Lower bounds from smaller clusters, for d π⁺ p̄ π⁻

Four point charges move in continuous three-dimensional space, with H = Σ pᵢ²/2mᵢ + Σᵢ<ⱼ qᵢqⱼ/rᵢⱼ and ħ = 1. Particles 1 to 4 are d, p̄, π⁺, π⁻, with charges +1, −1, +1, −1 and masses 17.75, 8.88, 1.321, 1.321 in muon masses, so that energies are in muonic hartree. Only Coulomb forces act, and nothing decays. E is the bottom of the spectrum, at zero total momentum. Labels such as 12 name groups of particles. Bound E by splitting H.

Bounds are rounded outwards (lower ones down, upper ones up), with the hydrogen molecules' inverse masses and each ν in the sums over pairs rounded down. Gaps, and percentages of them, come from the printed numbers.

If H is split into pieces, E is at least the sum of their ground energies. An attraction −g/r with kinetic energy νk²/2, where the momentum k is conjugate to the separation, has the ground energy −g²/(2ν). An isolated pair has ν = 1/mᵢ + 1/mⱼ:
attracting pairs | g | ν | energy alone
12 | 1 | 1/17.75 + 1/8.88 | −2.959
14 | 1 | 1/17.75 + 1/1.321 | −0.6147
23 | 1 | 1/8.88 + 1/1.321 | −0.5750
34 | 1 | 1/1.321 + 1/1.321 | −0.3303

Drop the repulsions (13, 24) and divide each particle's kinetic energy equally among its attractions. Rounded down, the pairs get ν₁₂ = 0.08447; ν₁₄ = 0.4066; ν₂₃ = 0.4348; ν₃₄ = 0.7570, so E ≥ −½[1/0.08447 + 1/0.4066 + 1/0.4348 + 1/0.7570] ≥ −8.960. Better, particle 1 gives all to 12; 2 gives all to 12; 3 gives 0.67 to 23 and 0.33 to 34; 4 gives 0.67 to 14 and 0.33 to 34. Then ν₁₂ = 0.1689; ν₁₄ = ν₂₃ = 0.5071; ν₃₄ = 0.4996, and E ≥ −½[1/0.1689 + 2 × 1/0.5071 + 1/0.4996] ≥ −5.934.

At zero total momentum p₁ can be eliminated, and any combination Σcₙpₙ with cⱼ − cᵢ = 1 (and c₁ = 0) is conjugate to the separation of i and j. A semidefinite program picks
k₁₂ = p₂ + 0.448p₃ + 0.296p₄, ν₁₂ = 0.1673
k₁₄ = 0.023p₂ + 0.205p₃ + p₄, ν₁₄ = 0.596
k₂₃ = −0.042p₂ + 0.958p₃ + 0.175p₄, ν₂₃ = 0.607
k₃₄ = −0.007p₂ − 0.509p₃ + 0.491p₄, ν₃₄ = 0.758
To three decimals, Σνk² is 0.169p₂² + 0.812p₃² + 0.812p₄² + 0.112p₂·p₃ + 0.112p₂·p₄ + 0.113p₃·p₄, and twice the kinetic energy is 0.169p₂² + 0.813p₃² + 0.813p₄² + 0.113p₂·p₃ + 0.113p₂·p₄ + 0.113p₃·p₄. Unrounded, the latter minus the former is positive semidefinite. So E ≥ −½[1/0.1673 + 1/0.596 + 1/0.607 + 1/0.758] ≥ −5.311.

A triple can also keep part of a repulsion. Each takes a positive part of the kinetic form, which fixes its three ν (rounded here, with their shares of the isolated values; the rest of each is spent in triples that lack that pair). Its energy is at least inf (hφ)/φ for its Hamiltonian h and any φ > 0 (Barta). Here log φ is a polynomial of 255 terms in compactified distances, and Bernstein expansions verify the infimum. With optimized shares:
124: potential −0.51/r₁₂ − 0.88/r₁₄ + 0.87/r₂₄, with ν₁₂ = 0.08616 (51%), ν₁₄ = 0.26615 (33%), ν₂₄ = 0.15746 (18%). Its pair 12 alone would have −1.509, and the triple is above −1.5142.
123: potential −0.49/r₁₂ − 0.88/r₂₃ + 0.87/r₁₃, with ν₁₂ = 0.08279 (49%), ν₂₃ = 0.28451 (33%), ν₁₃ = 0.11952 (15%). Its pair 12 alone would have −1.450, and the triple is above −1.4553.
234: potential −0.12/r₂₃ − 0.5/r₃₄ + 0.13/r₂₄, with ν₂₃ = 0.3020 (35%), ν₃₄ = 0.7570 (50%), ν₂₄ = 0.1272 (15%). Its pair 34 alone would have −0.1651, and the triple is above −0.1654.
134: potential −0.12/r₁₄ − 0.5/r₃₄ + 0.13/r₁₃, with ν₁₄ = 0.3004 (37%), ν₃₄ = 0.7570 (50%), ν₁₃ = 0.1257 (15%). Its pair 34 alone would have −0.1651, and the triple is above −0.1654.
So E ≥ −1.5142 − 1.4553 − 0.1654 − 0.1654 ≥ −3.301.

Alternatively, keep all six forces. At each distance R of its nuclei, a hydrogen molecule's electrons lie above the clamped curve W(R), which includes 1/R and is bounded below separately. Let −ε(s) be the resulting lower bound on the nuclear motion sk²/2 + W, so that ε(0) = 1.1746. Let 2 and 4 play the molecule's electrons, with an inverse mass of at least a = 0.1126, and keep only the relative motion of 1 and 3, whose inverse masses, rounded down, add up to ν = 0.81333. Scaling gives s = ν/a ≥ 7.2, and E ≥ −ε/a = −1.0118/0.1126 ≥ −8.986. Better, give a share θ of the whole potential to this molecule, with a = 0.1126, and the rest to a second, of opposite charges, in which 1 and 3 play the electrons, with inverse mass b = 0.05633. What is left lets the nuclei vibrate with s = (0.81333 − 2b)/a ≥ 6.2 and (0.8696 − 2a)/b ≥ 11. So E ≥ −1.0118θ²/a − 1.0118(1 − θ)²/b, whose maximum, near θ = 0.667, is at least −5.990. The value ε = 1.0118 isn't set by the well, but is all that is proved about W beyond R = 170.

From above, the separately calculated fragments 12 + 34 give E ≤ −3.289, which 200 correlated Gaussians don't improve. Relative to that energy:
pieces | E ≥ | gap | seconds
pairs, equal shares | −8.960 | 172% | –
pairs, tuned shares | −5.934 | 80% | –
pairs, mixed momenta | −5.311 | 61% | 0.05
triples | −3.301 | 0.36% | 88
one hydrogen molecule | −8.986 | 173% | –
two hydrogen molecules | −5.990 | 82% | –
Thus −3.301 ≤ E ≤ −3.289, from the row for triples. Triples close 99% of the gap that pairs leave.

The rest is uncertified. The triples' own trial energies add up to −3.290, so up to about 92% of their gap comes from bounding them, and the rest from the splitting. With the repulsions dropped, the best triples would give about −5.22. The last column is the loss, relative to |E|, of the best splitting without that triple and its copies.
triple | loss without it
124 | 14%
123 | 14%
234 | under 0.5%
134 | under 0.5%